Bose–Hubbard model on the face-centred cubic lattice at fixed chemical potential: moment bootstrap

Each site of the infinite face-centred cubic lattice holds any number of bosons, n = b†b. A site has 12 neighbours.
H = −Σ_⟨ij⟩ (b_i†b_j + h.c.) + 30 Σ n_i(n_i − 1) − 83 Σ n_i.
Bound e, the lowest energy per site over all particle numbers.

Bounds and proved ranges are rounded outwards (lower ends down, upper ends up). Gaps come from the rounded bounds.

For a first lower bound, dropping (b_i − b_j)†(b_i − b_j) ≥ 0 from every bond leaves 30n(n − 1) − 95n on each site. For n = 0, 1, 2, … this convex function starts 0, −95, −130, −105, −20, so e ≥ −130.

Trial states give the upper bounds −110.32 from a mean-field product with ⟨n⟩ = 1.99 and |⟨b⟩| = 1.06; −110.39 from a product of clusters of 4 sites.

The bootstrap works with the moments of a large periodic lattice's ground state, which stays a ground state when averaged over the space group, complex conjugation and the global phase. Let 1 be a neighbour of site 0, and average over the choices. Then
e = −83⟨n⟩ + 30⟨b†²b²⟩ − 12⟨b₀†b₁⟩.
Minimizing this under constraints that the ground state obeys gives a lower bound. For any operators O, the matrix ⟨O†O′⟩ is positive (positivity), and ⟨[H, O]⟩ = 0 (stationarity). As no O can lower the energy, the matrix G(O, O′) = ½⟨O†[H, O′] + O′†[H, O]⟩ is positive too (stability). For example,
G(b, b) = 83⟨n⟩ − 60⟨b†²b²⟩ + 12⟨b₀†b₁⟩
G(b†, b†) = −83 + 37⟨n⟩ + 60⟨b†²b²⟩ − 12⟨b₀†b₁⟩
G(n, n) = 12⟨b₀†b₁⟩
G(b², b²) = 106⟨b†²b²⟩ − 120⟨b†³b³⟩ + 24⟨b₀†²b₀b₁⟩
G(b†b², b†b²) = 23⟨b†²b²⟩ − 97⟨b†³b³⟩ − 60⟨b†⁴b⁴⟩ + 24⟨b₀†²b₀b₁⟩ + 12⟨b₀†³b₀²b₁⟩
G(b†², b†²) = −212 + 296⟨n⟩ + 614⟨b†²b²⟩ + 120⟨b†³b³⟩ − 48⟨b₀†b₁⟩ − 24⟨b₀†²b₀b₁⟩
G(b, b†b²) = 23⟨b†²b²⟩ − 60⟨b†³b³⟩ + 12⟨b₀†²b₀b₁⟩

The first rung is positivity for the operators 1, b₀², b₀³, and b, b† and n on site 0 and its 12 neighbours. Later rungs add stationarity and stability, which grow with the moments in use, and these groups of operators with their adjoints (not counting any that the first rung has):
hops (24 operators): b_i†b_j, n_j on bonds at site 0
cubics (122 operators): b_i, n_i b_i, n_i b_j, b_i†b_j² on the hops' bonds
pairs (49 operators): b_i², b_i b_j there
quartics (73 operators): b_i†²b_i², b_i†²b_i b_j, n_i n_j there
integers: ⟨O†(n₀ − m)(n₀ − m − 1)O′⟩ is positive, for m = 0…3 and O of degree 2 or less
Each dual certificate is checked in interval arithmetic. Its residual is controlled by a priori bounds ⟨b†ᵏbᵏ⟩ ≤ 2.6, 4.1, 4.7, 3.4, … for k = 1, 2, …, which follow from G(bᵏ, bᵏ) ≥ 0.

Each row keeps the earlier constraints. Where there was a choice, the first column shows the gap that each candidate would leave, and the best was taken. Gaps to −110.39 are relative to the size of the best trial state's hopping energy, which is 13.4.
gap if added | added | moments | largest matrix | e ≥ | gap | seconds (other candidates excluded)
– | first rung | 11 | 14 | −130.21 | 148% | 0.04
– | stationarity and stability | 19 | 14 | −130.21 | 148% | 0.04
hops 25%, cubics 55%, pairs 148%, quartics 54%, integers 146% | hops | 117 | 38 | −113.76 | 25% | 0.3
cubics 21%, pairs 22%, quartics 14%, integers 25%* | quartics | 320 | 111 | −112.22 | 14% | 1
cubics 12%, pairs 14%, integers 13% | cubics | 913 | 111 | −111.97 | 12% | 19
pairs 12%, integers 12% | integers | 913 | 111 | −111.95 | 12% | 19
– | pairs | 913 | 111 | −111.94 | 12% | 20
The last rung has 40 stationarity equations. Its gap is 28% without stability, 21%* without quartics, 14% without hops, 13% without cubics and still 12% without any one of integers, stationarity or pairs. An asterisk means that the solver stalled short of the optimum, and the entry is the best that was certified with those constraints or some of them.

Some optimal moments of the first and last rungs follow. They are uncertified, and quantities at an optimum use their unrounded values. Extremizing a moment on the last rung, with the energy held below the best trial state's, proves a range for it. A dash marks a first-rung moment that isn't in e, or a range that wasn't calculated.
moment | first rung | last rung | proved range
⟨n⟩ | 2.08 | 1.98 | 1.85 to 2.11
⟨b†²b²⟩ | 2.26 | 2.20 | 1.86 to 2.62
⟨b₀†b₁⟩ | 2.08 | 1.16 | 0.74 to 1.39
⟨n₀n₁⟩ | – | 3.891 | –
⟨b†³b³⟩ | – | 0.773 | –
At the last optimum, G(b, b†b²)² ≤ G(b, b) G(b†b², b†b²) reads 26.0² ≤ 45.8 × 23.1. The bounds leave open whether the density is exactly 2. In all, −111.94 ≤ e ≤ −110.39. Fitted to the last rung's moments, the operator A ≈ b₀ − 2.9n₀b₀ + 0.031 Σ_j b_j − 0.079n₀ Σ_j b_j + 0.27 Σ_j n_j b_j has ⟨A†A⟩ = 0.078 before rounding, against 2.0 for its first term alone, so its square is a nearly tight constraint.

With stationarity, stability, hops, quartics and cubics added, at other chemical potentials:
coefficient of Σ n | e ≥ | trial state's e | ⟨n⟩
−53 | −59.29 | −58.16 | 1.27 to 1.64
−68 | −84.04 | −82.20 | 1.55 to 1.92
−98 | −143.60 | −141.93 | 2.07 to 2.40
−113 | −179.05 | −177.16 | 2.32 to 2.65